Excited levels of the Cornell potential for charmonium, bounded by tangent power laws

In the continuum in three dimensions, H = −0.625∇² + V(r), in GeV and GeV⁻¹, for two quarks of mass 1.6, with V(r) = −0.6/r + 0.15r. A level (n,ℓ) has n radial nodes and angular momentum ℓ. Bound (0,5), (1,4), (2,2), (0,6), (4,0), (1,5), (0,8), (8,1) and (0,20), with errors relative to each level's kinetic energy.

Bounds are rounded outwards (lower ones down, upper ones up). Errors and gaps come from the printed numbers.

Here V′ = 0.6/r² + 0.15 is positive, and V″ = −1.2/r³. If V is a convex function of h(r), each tangent c + a h lies below V and bounds every level from below, by min–max. Concavity gives upper bounds. Any contact radius t is valid. The tables round the best t, and give the tangent's a and c, the level in the potential a h, and the bound that results. Errors are measured from the middle of the node count's intervals, in the last table.

For h = −1/r, rV″ + 2V′ = 0.3 is positive, so V is convex in h. Then a = 0.6 + 0.15t² and c = 0.3t. The Coulomb levels give E ≥ c − 0.4a²/N², with N = n + ℓ + 1. This is best where t³V′ = 0.6t + 0.15t³ equals 1.25N².
level | N | t | a | c | level of a h | lower | error
(0,5) | 6 | 6.5 | 6.938 | 1.9500 | −0.5348 | 1.415 | 11%
(1,4) | 6 | 6.5 | 6.938 | 1.9500 | −0.5348 | 1.415 | 30%
(2,2) | 5 | 5.7 | 5.4735 | 1.7100 | −0.4793 | 1.230 | 53%
(0,6) | 7 | 7.2 | 8.376 | 2.1600 | −0.5727 | 1.587 | 9.6%
(4,0) | 5 | 5.7 | 5.4735 | 1.7100 | −0.4793 | 1.230 | 80%
(1,5) | 7 | 7.2 | 8.376 | 2.1600 | −0.5727 | 1.587 | 27%
(0,8) | 9 | 8.6 | 11.694 | 2.5800 | −0.6753 | 1.904 | 7.7%
(8,1) | 10 | 9.3 | 13.57 | 2.790 | −0.737 | 2.05 | 84%
(0,20) | 21 | 15.3 | 35.714 | 4.5900 | −1.1569 | 3.433 | 3.4%

For h = r², rV″ − V′ = −1.8/r² − 0.15 is negative, so V is concave in h. Then a = 0.3/t³ + 0.075/t and c = 0.075t − 0.9/t. The oscillator gives E ≤ c + M√(0.625a), with M = 4n + 2ℓ + 3. This is best where t³V′ = 0.6t + 0.15t³ equals 0.3125M².
level | M | t | a | c | level of a h | upper | error
(0,5) | 13 | 6.9 | 0.011783 | 0.3871 | 1.1156 | 1.503 | 5.0%
(1,4) | 15 | 7.6 | 0.010552 | 0.4516 | 1.2181 | 1.670 | 12%
(2,2) | 15 | 7.6 | 0.010552 | 0.4516 | 1.2181 | 1.670 | 21%
(0,6) | 15 | 7.6 | 0.010552 | 0.4516 | 1.2181 | 1.670 | 4.2%
(4,0) | 19 | 8.9 | 0.0088525 | 0.5664 | 1.4133 | 1.980 | 29%
(1,5) | 17 | 8.3 | 0.0095608 | 0.5141 | 1.3141 | 1.829 | 11%
(0,8) | 19 | 8.9 | 0.0088525 | 0.5664 | 1.4133 | 1.980 | 3.2%
(8,1) | 37 | 14.1 | 0.005426 | 0.994 | 2.155 | 3.15 | 23%
(0,20) | 43 | 15.6 | 0.0048867 | 1.1123 | 2.3764 | 3.489 | 1.3%

For h = r, V″ = −1.2/r³ is negative, so V is concave in h. Then a = 0.6/t² + 0.15 and c = −1.2/t. By scaling, E ≤ c + 0.625ε(1.6a)^(2/3), where ε is a node-count bound for −∇² + r.
level | ε | t | a | c | level of a h | upper | error
(0,5) | 6.4931 | 6.8 | 0.162976 | −0.17647 | 1.65638 | 1.4800 | 0.81%
(1,4) | 6.9993 | 7.3 | 0.16126 | −0.1644 | 1.7730 | 1.609 | 2.2%
(2,2) | 6.8689 | 7.2 | 0.16157 | −0.1667 | 1.7422 | 1.576 | 5.0%
(0,6) | 7.156 | 7.5 | 0.16066667 | −0.160000 | 1.808204 | 1.6483 | 0.58%
(4,0) | 7.9442 | 8.4 | 0.15850 | −0.1429 | 1.9893 | 1.847 | 9.9%
(1,5) | 7.637 | 8 | 0.159375 | −0.15000 | 1.91939 | 1.7694 | 1.5%
(0,8) | 8.3982 | 8.9 | 0.157575 | −0.13483 | 2.09478 | 1.9600 | 0.33%
(8,1) | 12.4 | 13.2 | 0.153444 | −0.0909 | 3.0387 | 2.948 | 3.7%
(0,20) | 14.553 | 15.5 | 0.1524974 | −0.077419 | 3.551574 | 3.47416 | 0.064%

A validated node count gives the true levels. They are shown with the gap between the best bounds above, the uncertified kinetic energy and mean radius, and the local power 1 + rV″/V′ there:
level | E between | envelope gap | ⟨T⟩ | ⟨r⟩ | power
(0,5) | 1.47552 and 1.47553 | 12% | 0.554 | 6.76 | 0.84
(1,4) | 1.5957 and 1.5958 | 33% | 0.595 | 7.30 | 0.86
(2,2) | 1.5462 and 1.5463 | 58% | 0.592 | 7.13 | 0.85
(0,6) | 1.64481 and 1.64482 | 10% | 0.604 | 7.50 | 0.87
(4,0) | 1.7787 and 1.7788 | 90% | 0.687 | 8.22 | 0.89
(1,5) | 1.75948 and 1.75949 | 28% | 0.643 | 8.01 | 0.88
(0,8) | 1.95772 and 1.95773 | 8.0% | 0.699 | 8.86 | 0.90
(8,1) | 2.9103 and 2.9104 | 87% | 1.03 | 13.1 | 0.95
(0,20) | 3.473402 and 3.473403 | 3.5% | 1.18 | 15.5 | 0.97

Of the eight steps between these levels in order of energy, the envelopes prove (4,0) < (0,8), (0,8) < (8,1) and (8,1) < (0,20). Convexity in −1/r itself (Baumgartner–Grosse–Martin) puts (1,4) above (0,5) and (1,5) above (0,6), in fact by 0.12 and 0.11. Concavity in r² puts (2,2) below (1,4) and (1,4) below (0,6), in fact by 0.050 and 0.049.